Weighted cluster bounds for the Hubbard model on the square bilayer at n = 1

Spin-½ electrons move on an infinite two-dimensional lattice with sites A and B in each cell. Each cell's bonds, with the far end's cell offset in brackets, are of two types:
  α: A–A(1,0), B–B(1,0), A–A(0,1), B–B(0,1), with t = 1
  β (between the layers): A–B, with t = 1.5
Each site has five bonds.

  H = −Σ_bonds t T_ij + Σ_sites (U/2) q_i²,

with T_ij = Σ_σ (c†_iσ c_jσ + h.c.) and q_i = n_i − 1. Here U = 6. There is n = 1 electron per site, and e is the ground-state energy per site. How well do clusters of 2 to 8 sites, and stars, bound e from below?

Bounds are rounded outwards (lower ones down, upper ones up), and levels are rounded down unless marked “about”. Unless stated otherwise, gaps and percentages come from the printed numbers.

Single bonds. Sharing each site's terms equally among its bonds writes H as a sum of two-site operators h.
  α, 4 per cell: h = −T_12 + 0.6(q_1² + q_2²). Its covalent and even ionic singlets form [[0, −2], [−2, 1.2]]. With N = 0 to 4 electrons the lowest levels are 1.2, −0.4, 0.6 − 0.2√109 ≥ −1.4881, −0.4 and 1.2.
  β, 1 per cell: h = −1.5 T_12 + 0.6(q_1² + q_2²). Its covalent and even ionic singlets form [[0, −3], [−3, 1.2]]. The levels are 1.2, −0.9, 0.6 − 0.6√26 ≥ −2.4595, −0.9 and 1.2.
The minima add, so e ≥ [4 × (−1.4881) − 2.4595]/2 ≥ −4.2060.

Stars. Give each site its own terms and half of each of its bonds. Its neighbours then enter through a single orbital 2, with hopping ½√(Σt²).
  Σt² = 4 × 1² + 1.5², so h = −1.25 T_12 + 3 q_1², with lowest levels 3, 1.5 − 0.25√61 ≥ −0.4526, 1.5 − 0.5√34 ≥ −1.4155, 1.5 − 0.25√61 ≥ −0.4526 and 3 for N = 0 to 4.
So e ≥ 2 × (−1.4155)/2 = −1.4155.

Upper bounds come from trial states. Uncorrelated sites, filled at random so as to minimize just the on-site terms, have energy 0. A Hartree–Fock state in a doubled cell (local spins up to 0.38, hardly any net spin) gives e ≤ −0.8731. Separate strips holding 4/5 of the bonds, in matrix-product states of bond dimension 120, give e ≤ −0.8417. A gap is the distance from a lower bound to −0.8731, relative to the energy 0.8731 gained over the uncorrelated sites.

Anderson's clusters. Averaging a ground state over the lattice's symmetries keeps its energy and gives equivalent terms equal means. All sites are equivalent. So if a cluster operator h has the same total coefficient, for each type of term, as one cell of H, then 2e = ⟨h⟩, which is at least the lowest level λ of h over all sectors of particle number and Sᶻ. Particle–hole symmetry makes a chemical potential unnecessary. A cluster's means refer to the lowest state of h, or to a mixture if there are several. The table gives the lower bound on e when each total is shared equally, and when the shares are optimized. Sites are named by position, so B10 is site B of cell (1,0).
row | sites | shape | bonds | largest sector | equal weights | optimized | gap | seconds
(a) | A00 B00 A01 | path | 1α 1β | 9 | −3.3080 | −3.0124 | 245% | <0.1
(b) | A00 B00 A01 B01 | 4-ring | 2α 2β | 36 | −2.7814 | −2.7814 | 219% | <0.1
(c) | A00 B00 A01 A10 | star | 2α 1β | 36 | −2.3352 | −2.0355 | 133% | <0.1
(d) | A00 B00 A01 B01 A10 | 4-ring, one dangling site | 3α 2β | 100 | −2.2293 | −1.9851 | 127% | 0.2
(e) | A00 A01 B01 A02 A11 | star | 3α 1β | 100 | −2.0248 | −1.6359 | 87% | 0.1
(f) | A00 B00 A01 B01 A10 B10 | two 4-rings | 4α 3β | 400 | −2.1033 | −1.9416 | 122% | 0.3
(g) | A01 A10 A11 B11 A12 A21 | star | 4α 1β | 400 | −1.8812 | −1.4149 | 62% | 0.4
(h) | A00 B00 A01 B01 A10 B10 A11 | three 4-rings | 6α 3β | 1225 | −1.7143 | −1.5887 | 82% | 1
(i) | A01 B01 A10 A11 B11 A12 A21 | 4-ring, three dangling sites | 5α 2β | 1225 | −1.8112 | −1.4085 | 61% | 3
(j) | A00 B00 A01 B01 A10 B10 A11 B11 | six 4-rings | 8α 4β | 4900 | −1.5527 | −1.5527 | 78% | 2
(k) | A01 B01 A10 A11 B11 A12 A21 B21 | two 4-rings, two dangling sites | 6α 3β | 4900 | −1.8004 | −1.3979 | 60% | 6
With equal weights (f) and (k) each lose to some smaller cluster. Optimized, (g) with 6 sites beats every equal-weight row. At equal size, optimized (c) beats (b), (e) beats (d), (g) beats (f), (i) beats (h) and (k) beats (j) despite having fewer bonds.

Number the sites as listed, from 1. Row (a) has bonds α 13, β 12. Its optimized weights round to
  h = −4 T_13 − 1.5 T_12 + 4.14 q_1² − 0.03 q_2² + 1.89 q_3².
With 0, 1, 2, … electrons the lowest levels are about 6.00, −1.37, −6.025, −6.025, −6.025, −1.37, 6.00. The proved minimum gives e ≥ −6.0248/2 = −3.0124.

Row (e) has bonds α 12 24 25, β 23. Its optimized weights round to
  h = −4(T_12 + T_24 + T_25)/3 − 1.5 T_23 + 6 q_2².
The levels are about 6.00, −1.07, −3.272, −3.272, −3.272, −3.272, −3.272, −3.272, −3.272, −1.07, 6.00. The proved minimum gives e ≥ −3.2717/2 ≥ −1.6359.

Row (g) has bonds α 13 23 35 36, β 34. Its optimized weights round to
  h = −4(T_13 + T_23 + T_35 + T_36)/4 − 1.5 T_34 + 5.87 q_3² + 0.13 q_4².
The levels are about 6.00, −0.80, −2.78, −2.830, −2.830, −2.830, −2.830, −2.830, −2.830, −2.830, −2.78, −0.80, 6.00. The proved minimum gives e ≥ −2.8298/2 = −1.4149.

Row (k) has bonds α 14 25 34 46 47 58, β 12 45 78. In its certificate, h is the sum over rows of the coefficient times the average of the operators.
operators | equal share | mean at equal shares (uncertified) | optimized coefficient, rounded
T_ij on α bonds, total −4:
  T_14, T_47 | 1/3 | 0.87 | −1.96
  T_25, T_58 | 1/3 | 1.21 | −0.24
  T_34, T_46 | 1/3 | 0.98 | −1.8
T_ij on β bonds, total −1.5:
  T_12, T_78 | 2/3 | 1.02 | −0.13
  T_45 | 1/3 | 0.20 | −1.37
q_i², total 6:
  q_1², q_7² | 1/4 | 0.25 | 0.22
  q_2², q_8² | 1/4 | 0.30 | 0.17
  q_3², q_6² | 1/4 | 0.16 | 0.03
  q_4² | 1/8 | 0.38 | 4.96
  q_5² | 1/8 | 0.32 | 0.62
The levels are about 6.00, 0.08, −2.03, −2.35, −2.51, −2.65, −2.748, −2.786, −2.796, −2.786, −2.748, −2.65, −2.51, −2.35, −2.03, 0.08, 6.00. The proved minimum gives e ≥ −2.7958/2 = −1.3979. Equal weights let ⟨T_12⟩ exceed ⟨T_45⟩ by 0.82, and the optimum brings both to about 0.92.

Reweighting (k) gains 0.4025, or 43% of its gap at equal weights. By the unrounded bounds of separate runs, reweighting only T_ij gives 33% of that gain and only q_i² gives 29%.

The gap 0.5248 of (k) splits among the terms of H by the difference of their uncertified means:
term | coefficient per site | mean in the bound | in the best trial state | part of the gap
T_ij on α bonds | −2 | 0.74454 | 0.47835 | 0.5324
T_ij on β bonds | −0.75 | 0.91978 | 0.74329 | 0.1324
q_i² | 3 | 0.26037 | 0.21367 | −0.1401
These approximate parts add up to 0.5247.

Result: −1.3979 ≤ e ≤ −0.8731, a gap of 60%. The lower bound comes from row (k), as worked above.